Zero-point energy of ²⁰⁵Tl¹¹B from local energies

The ³Σ⁻ state of ²⁰⁵Tl¹¹B, not rotating and with electron spin ignored, is modelled in cm⁻¹ on the whole line by

H = −3.162 d²/dx² + V, V = 14020y² + 300y³ + 700y⁴, y = 1 − e⁻ˣ < 1.

Here x = 1.4(r − 2.26) for a bond length r in Å, and the reduced mass 10.448 u gives the kinetic coefficient K = 3.162. V was fitted to CCSD(T)/def2-TZVPP energies from 1.98 to 2.84 Å (rms error 3 cm⁻¹ about its unrounded minimum) and made to keep a single well outside that range; the rounded numbers define H.

Enclose the lowest eigenvalue E₀, and test the spectroscopic formulas for ²⁰⁵Tl¹¹B against it. All claims are about this model, not about experiment.

Bounds, including any figure marked "at least", are rounded outwards (lower ones down, upper ones up). Slacks and percentages come from the printed numbers.

Expanding, V = 14020(x² − 0.9786x³ + 0.6012x⁴ + …). Perturbation theory then gives levels Y₀₀ + ωₑ(v + ½) − ωₑxₑ(v + ½)², with ωₑ = 2√(3.162·14020) = 421.099703, ωₑxₑ = 2.826412 and Dunham's constant Y₀₀ = 0.050429.

A Morse curve D(y − η)² has levels (2v + 1)√(KD)(1 − η) − K(v + ½)². With D = 14000 and η = −0.0001, V minus that curve is about −0.00014 − 2.8y + 20y² + 300y³ + 700y⁴, which is at least −0.06 (lowest at y = 0.037). So

E₀ ≥ √(3.162·14000)·1.0001 − 3.162/4 − 0.06 ≥ 209.57.

For A = d/dx + W(y), H = K A†A + U with U = V − KW² + K(1 − y)dW/dy, so E₀ ≥ min U. A linear W repeats the Morse comparison. A term wy² in W would cancel the 300y³ at w ≈ 0.712, and keeps U bounded below for |w| < √(700/3.162) = 14.9. Take

W = −0.4893 + 66.61y + 0.71y²,
U ≈ 209.8638 − 0.01725y − 11.75y² + 0.9184y³ + 698.4y⁴.

U has minima 209.8153 at y = −0.092 and 209.8135 at y = 0.092, so E₀ ≥ 209.813. That removes 75% of the Morse bound's slack. It is still 0.080 under the best upper bound below, 209.8930072. In an uncertified grid solution the discarded K⟨A†A⟩ accounts for 7.6×10⁻⁵ cm⁻¹, and the rest is the mean of U above the bound.

From above, take φ = exp(−66.21x − 66.7e⁻ˣ). Integrating by parts, 133.4⟨yⁿ⁺¹⟩ = (0.98 − n)⟨yⁿ⟩ + n⟨yⁿ⁻¹⟩, so ⟨y⟩ = 0.007346, ⟨y²⟩ = 0.00749515048, ⟨y³⟩ = 5.2831×10⁻⁵ and ⟨y⁴⟩ = 0.000167757. The kinetic energy is 3.162·66.21/2, and

E₀ ≤ ⟨H⟩ ≈ 104.678010 + 105.082010 + 0.015849 + 0.117430, at most 209.89330.

The local energy Hφ/φ ≈ 210.146 − 4.218y − 47.39y² + 300y³ + 700y⁴ has variance σ² = 0.29765. Also V ≥ 14000y² − 1, which puts E₁ above 623. Temple's inequality, E₀ ≥ ⟨H⟩ − σ²/(E₁ − ⟨H⟩), then lowers ⟨H⟩ by 0.29765/(623 − 209.89330) ≈ 0.000721, to E₀ ≥ 209.89257.

Now multiply φ by a polynomial F(y). Any positive ψ gives Barta's bound E₀ ≥ min Hψ/ψ, which is the factorization with W = −ψ′/ψ; a linear program chooses F for it. Temple's bound uses the F of lowest energy (Ritz's). Each slack is the distance below 209.8930072, relative to the anharmonic shift |E₀ − ωₑ/2| = 0.657.

degree ≤ | Barta | slack | Temple | slack | Ritz (upper) | time
0 | 202.96 | 1060% | 209.89257 | 0.067% | 209.89330 | 200 ms
2 | 209.65 | 37% | 209.89272 | 0.044% | 209.89316 | 500 ms
4 | 209.78 | 17% | 209.8930025 | 0.00072% | 209.8930083 | 400 ms
6 | 209.8897 | 0.50% | 209.8930071 | 1.5×10⁻⁵% | 209.8930072 | 700 ms
8 | 209.89281 | 0.030% | 209.8930071 | 1.5×10⁻⁵% | 209.8930072 | 1.1 s

Barta's certificate for degree ≤ 6 is F = 1 − 0.000285y + 0.04051y² − 0.2025y³ − 0.567y⁴ − 0.397y⁵ + 0.127y⁶. Its local energy dips to 209.88995 at y = −0.176, 209.88979 at y = −0.019 and 209.88975 at y = 0.125, while φ has an rms width of 0.086 in y. Sturm's theorem shows that neither F nor (H − 209.8897)(Fφ)/φ has a root with y ≤ 1.

Barta's bound passes Temple's for φ alone at degree 8. For ²⁰⁵Tl¹¹B the best enclosure is 209.8930071 ≤ E₀ ≤ 209.8930072 cm⁻¹. Hence ωₑ/2 = 210.550 is too high by at least 0.65, ωₑ/2 − ωₑxₑ/4 = 209.8432 is too low by at least 0.049 and ωₑ/2 − ωₑxₑ/4 + Y₀₀ = 209.893678 is too high by at least 0.00066.

Gaps and ratios use the printed bounds unless stated. Intermediate decimals and uncertified values are each rounded from full precision, but the tested formulas use the printed constants. The final lower bound is the table's at degree 6, and the worked certificates are lower rungs.